Ground-state bootstrap of an anharmonic well in a magnetic field

A spinless particle of unit mass and charge moves in ℝ², with ħ = 1, in a uniform field B = 0.5 across the plane. H = ½(p − A)² + V, with A = ½B(−y, x) and
  V = 0.5x² + 0.25x⁴ + 0.5y² + 0.5x²y².
Bound the ground energy E₀ on both sides.

Bounds, including those on trial energies, are rounded outwards (lower ones down, upper ones up). Widths and growth factors come from the printed numbers, and keep two significant digits.

Expanded,
  H = 0.5p_x² + 0.5p_y² − 0.25xp_y + 0.25yp_x + 0.25x⁴ + 0.5x²y² + 0.53125x² + 0.53125y².
Means are averaged over the symmetries (x, y) → (−x, −y); y → −y with complex conjugation. The equations of motion are
  i[H, x] = p_x + 0.25y
  i[H, y] = p_y − 0.25x
  i[H, p_x] = 0.25p_y − x³ − xy² − 1.0625x
  i[H, p_y] = −0.25p_x − x²y − 1.0625y
and stationarity gives
  O = xy: ⟨xp_y⟩ + ⟨yp_x⟩ − 0.25⟨x²⟩ + 0.25⟨y²⟩ = 0
  O = xp_x: (16⟨p_x²⟩ + 4⟨xp_y⟩ + 4⟨yp_x⟩ − 16⟨x⁴⟩ − 16⟨x²y²⟩ − 17⟨x²⟩)/16 = 0
  O = yp_y: (16⟨p_y²⟩ − 4⟨xp_y⟩ − 4⟨yp_x⟩ − 16⟨x²y²⟩ − 17⟨y²⟩)/16 = 0
No operator lowers the ground energy, so ⟨O†[H, O]⟩ ≥ 0:
  O = x − iy: −⟨xp_y⟩ + ⟨yp_x⟩ + 0.25⟨x²⟩ + 0.25⟨y²⟩ + 1 ≥ 0
  O = p_x + ip_y: (−4⟨p_x²⟩ − 4⟨p_y²⟩ + 16⟨x³p_y⟩ − 16⟨x²yp_x⟩ + 16⟨xy²p_y⟩ + 17⟨xp_y⟩ − 17⟨yp_x⟩ + 32⟨x²⟩ + 8⟨y²⟩ + 17)/16 ≥ 0
  O = p_x − ip_y: (4⟨p_x²⟩ + 4⟨p_y²⟩ − 16⟨x³p_y⟩ + 16⟨x²yp_x⟩ − 16⟨xy²p_y⟩ − 17⟨xp_y⟩ + 17⟨yp_x⟩ + 32⟨x²⟩ + 8⟨y²⟩ + 17)/16 ≥ 0
  O = p_x − ix: (−32⟨p_x²⟩ + 8⟨xp_y⟩ − 8⟨yp_x⟩ − 32⟨x⁴⟩ − 32⟨x²y²⟩ + 14⟨x²⟩ + 16⟨y²⟩ + 33)/32 ≥ 0
  O = p_y − iy: (−32⟨p_y²⟩ + 8⟨xp_y⟩ − 8⟨yp_x⟩ − 32⟨x²y²⟩ + 16⟨x²⟩ − 34⟨y²⟩ + 33)/32 ≥ 0
Products of x and p are Weyl-ordered.

The lowest Landau level and V ≥ 0 give E₀ ≥ 0.25. With mixed moments, H equals 1.07 + 0.5x²y² + Σ v†Gv, where the positive pivots of G's Gaussian elimination show that it is a sum of squares:
  v = (x², 1), G = [0.25, −0.102875; −0.102875, 0.05], pivots ≈ 0.25, 0.0077
    v†Gv = 0.25x⁴ − 0.20575x² + 0.05
  v = (p_y, ip_x, iy, x), G = [0.5, −0.111, −0.514, −0.125; −0.111, 0.5, 0.125, 0.606; −0.514, 0.125, 0.53125, 0.141; −0.125, 0.606, 0.141, 0.737], pivots ≈ 0.50, 0.48, 0.0026, 0.0021
    v†Gv = 0.5p_x² + 0.5p_y² − 0.25xp_y + 0.25yp_x + 0.737x² + 0.53125y² − 1.12
So E₀ ≥ 1.07.

By themselves, squares O†O with O above weight 2 add nothing, since their leading terms can't cancel. They count in the rows that impose both ⟨O†O⟩ ≥ 0 and ⟨O†[H, O]⟩ ≥ 0. The weights are 1 for x and y and 2 for each momentum. The table has the least and greatest ⟨H⟩ that the constraints allow, for all O up to a weight, from exactly checked semidefinite duals. The width between them is relative to E₀ − min V ≈ 1.22.

constraints | free moments | lower | upper | width | seconds
squares only | 9 | 1.07 | none | — | 0.06
both, weight 2 | 7 | 1.07 | 1.48 | 0.34 | 0.08
both, weight 3 | 15 | 1.21950 | 1.2268 | 0.0060 | 0.2
both, weight 4 | 24 | 1.2200257 | 1.220072 | 3.8×10⁻⁵ | 0.3
both, weight 5 | 39 | 1.22002753 | 1.22002756 | 2.5×10⁻⁸ | 1

A trial state with 46 oscillator states a mode gives E₀ ≤ 1.22002755. With constraints left out at weight 3, each bound's distance from the opposite end of the best interval, [1.22002753, 1.22002755], grows by the factor in brackets:

restriction | lower | upper
momenta appear in no product | 1.2180 (×3.8) | 1.40 (×27)
no O above weight 2 mixes variables | 1.152 (×130) | 1.33 (×16)
⟨O†[H, O]⟩ ≥ 0 only to weight 2, stationarity kept | 1.07 (×280) | 1.48 (×38)
⟨O†O⟩ only to weight 2 | 1.10 (×230) | 1.40 (×27)

With ⟨H⟩ at most the trial state's energy, the constraints bound other means, beside uncertified values.

mean of | certified at weight 3 | an optimum with squares only
L = xp_y − yp_x | [0.00391, 0.00470] | 0.0017
x² + y² | [0.7552, 0.7576] | 0.90
x² − y² | [−0.1098, −0.1073] | −0.077
(x² + y²)² | [1.118, 1.131] | not fixed

The trial states (x + iy)ᵐ exp(−(x² + y²)/4v) have energies
  m = 0: 0.25/v + 1.0625v + 1.25v² ≤ 1.239 at v = 0.36
  m = 1: 0.5/v − 0.25 + 2.125v + 3.75v² ≤ 2.375 at v = 0.33
At B = 0, weight 3 and a trial state put the ground energy in [1.19621, 1.19677], so the diamagnetic shift is in [0.023257, 0.023818]. In other fields, at weight 3:

B | E₀ | ⟨xp_y − yp_x⟩
0.25 | [1.2020, 1.2099] | [0.0003, 0.0049]
0.75 | [1.2481, 1.2548] | [0.0048, 0.0097]
1 | [1.2873, 1.2933] | [0.0066, 0.0116]